Closed-form bounds for a C₂₂H₁₆ hydrocarbon with four hexagons in the Hubbard model

The molecule is C₂₂H₁₆, with the SMILES c1ccc(-c2ccccc2-c2cccc3ccccc23)cc1. Its 22 carbons, numbered in that order, have one π orbital each, and the 25 bonds are 1–2–…–20, 21–22, 1–22, 4–21, 5–10, 11–20 and 15–20. The Hamiltonian is H = −t Σ hᵢⱼ + U Σ nᵢ↑nᵢ↓, where hᵢⱼ = Σσ (c†ᵢσ cⱼσ + h.c.) hops along a bond. Here t = 1 and U = 2.4, so energies are in units of t.

We bracket E₀, the lowest energy of this finite lattice model with 22 π electrons, from the bond graph and its spectrum. Working figures are rounded, while bounds come from interval arithmetic.

Bounds are rounded outwards (lower ones down, upper ones up), and working figures to the nearest. Gaps and percentages come from the printed bounds.

The graph is bipartite, with the 11 atoms 1, 3, 5, 7, 9, 11, 13, 15, 17, 19 and 21 on one sublattice and 11 on the other, so by Lieb's theorem the ground state has spin 0. Its adjacency matrix A has no zero eigenvalues, and the eigenvalues are ±x, where y = x² solves y¹¹ − 25y¹⁰ + 266y⁹ − … − 144 = 0. So x = 2.4580, 2.2339, 1.9347, 1.6394, 1.4142, 1.3135, 1 (three times), 0.7556 and 0.4909. Dropping the repulsion gives E₀ ≥ −2Σx ≥ −30.481.

At half filling the repulsion equals 1.2Σ(nᵢ − 1)². Shared equally among each atom's bonds, it leaves 25 dimers, whose lowest states are singlets at w/2 − √(w²/4 + 4), with w the mean of 2.4/degree over the two ends.

degrees | bonds | w | energy ≥
2 and 2 | 12 | 6/5 | −1.4881
2 and 3 | 8 | 1 | −1.5616
3 and 3 | 5 | 4/5 | −1.6397

These add up to −38.5485, worse than dropping the repulsion. Give each atom all of its repulsion and half of each hop. Its d neighbours act as one orbital with hopping √d/2, so that star's lowest energy is 0.6 − √(0.36 + d). With 16 of degree 2 and six of degree 3, E₀ ≥ −16×0.9363 − 6×1.2331 = −22.3794.

Langer and Mattis's bound splits H − 13.2 by spin, into two copies of Tσ + 0.6Σsᵢ(nᵢσ − ½), where Tσ is one spin's hopping and sᵢ = 2nᵢ,−σ − 1 = ±1 is conserved. With s the diagonal matrix of those signs, each is at least −½tr√(A² + 0.36 − 0.6(As + sA)). Changing sign on one sublattice reverses only the last term, so by concavity it can be dropped:
E₀ ≥ 13.2 − tr√(A² + 0.36) ≈ 13.2 − 2(2.5302 + 2.3131 + 2.0256 + 1.7457 + 1.5362 + 1.4441 + 3×1.1662 + 0.9648 + 0.7752) = −20.4670, and the certified bound is E₀ ≥ −20.468.

For upper bounds, let the two spins fill the negative levels of −A with opposite staggered potentials ±Δ. At Δ = 0.3, with ω = √(x² + Δ²), each eigenvalue ±x contributes −x²/ω to the hopping energy and Δ/ω to the total staggered moment.

x | eigenvalues | ω | x²/ω | Δ/ω
2.4580 | 2 | 2.4762 | 2.4399 | 0.1212
2.2339 | 2 | 2.2540 | 2.2140 | 0.1331
1.9347 | 2 | 1.9578 | 1.9119 | 0.1532
1.6394 | 2 | 1.6666 | 1.6126 | 0.1800
1.4142 | 2 | 1.4457 | 1.3834 | 0.2075
1.3135 | 2 | 1.3473 | 1.2805 | 0.2227
1.0000 | 6 | 1.0440 | 0.9579 | 0.2874
0.7556 | 2 | 0.8130 | 0.7023 | 0.3690
0.4909 | 2 | 0.5753 | 0.4189 | 0.5215

The hopping energy is −29.6744, and the moment per atom is m = 0.25185. Each atom's double occupancy is (1 − mᵢ²)/4, and uneven moments only lower the total, so this spin-density wave's repulsion is at most 13.2(1 − m²) ≈ 12.3627, and E₀ ≤ −17.311. A self-consistent unrestricted determinant reaches −17.322, with |n↑ − n↓| = 0.36 (14), 0.33 (12, 16), 0.32 (19), 0.30 (9, 13), 0.29 (6, 7, 11, 17, 18), 0.28 (8), 0.26 (3, 21), 0.25 (1, 5), 0.24 (2, 10, 22), 0.22 (15, 20) and 0.21 (4) on the atoms in brackets.

The free determinant Φ can also be mixed with Σ(nᵢ↑ − ½)(nᵢ↓ − ½)Φ. Φ's bond orders pᵢⱼ = (sign A)ᵢⱼ are 0.659 (1–2), 0.678 (2–3), 0.615 (3–4), 0.381 (4–5), 0.625 (5–6), 0.568 (5–10), 0.672 (6–7), 0.650 (7–8), 0.675 (8–9), 0.618 (9–10), 0.397 (10–11), 0.663 (11–12), 0.509 (11–20), 0.620 (12–13), 0.714 (13–14), 0.551 (14–15), 0.555 (15–16), 0.523 (15–20), 0.723 (16–17), 0.606 (17–18), 0.718 (18–19) and 0.569 (19–20) up to symmetry. Before rounding, they have Σp⁴ = 3.937 over all pairs and Σp³ = 5.989 over bonds. By Wick's theorem the new state has norm² v = (22 + 2×3.937)/16 = 1.867, and lies (30.480 + 2×5.989)/(4v) = 5.685 above Φ. This two-state mixture has about −17.280 + 2.8425 − √(2.8425² + 5.76v), and gives E₀ ≤ −18.777.

With the two-state mixture, −20.468 ≤ E₀ ≤ −18.777, a gap of 9.0% of that state's binding energy from separate atoms. Redoing the closed-form constructions at other U, with Δ retuned (to 0, the free determinant, for U ≤ 2), gives:

U | E₀ ≥ | ≤ spin-density wave | ≤ two-state mixture | gap to the best of these
0.5 | −27.883 | −27.730 | −27.811 | 0.26%
1 | −25.581 | −24.980 | −25.291 | 1.1%
2 | −21.753 | −19.480 | −20.581 | 5.7%
4 | −16.385 | −11.549 | −11.798 | 39%
8 | −10.568 | −6.115 | 5.068 | 73%
16 | −5.931 | −3.107 | 38.316 | 91%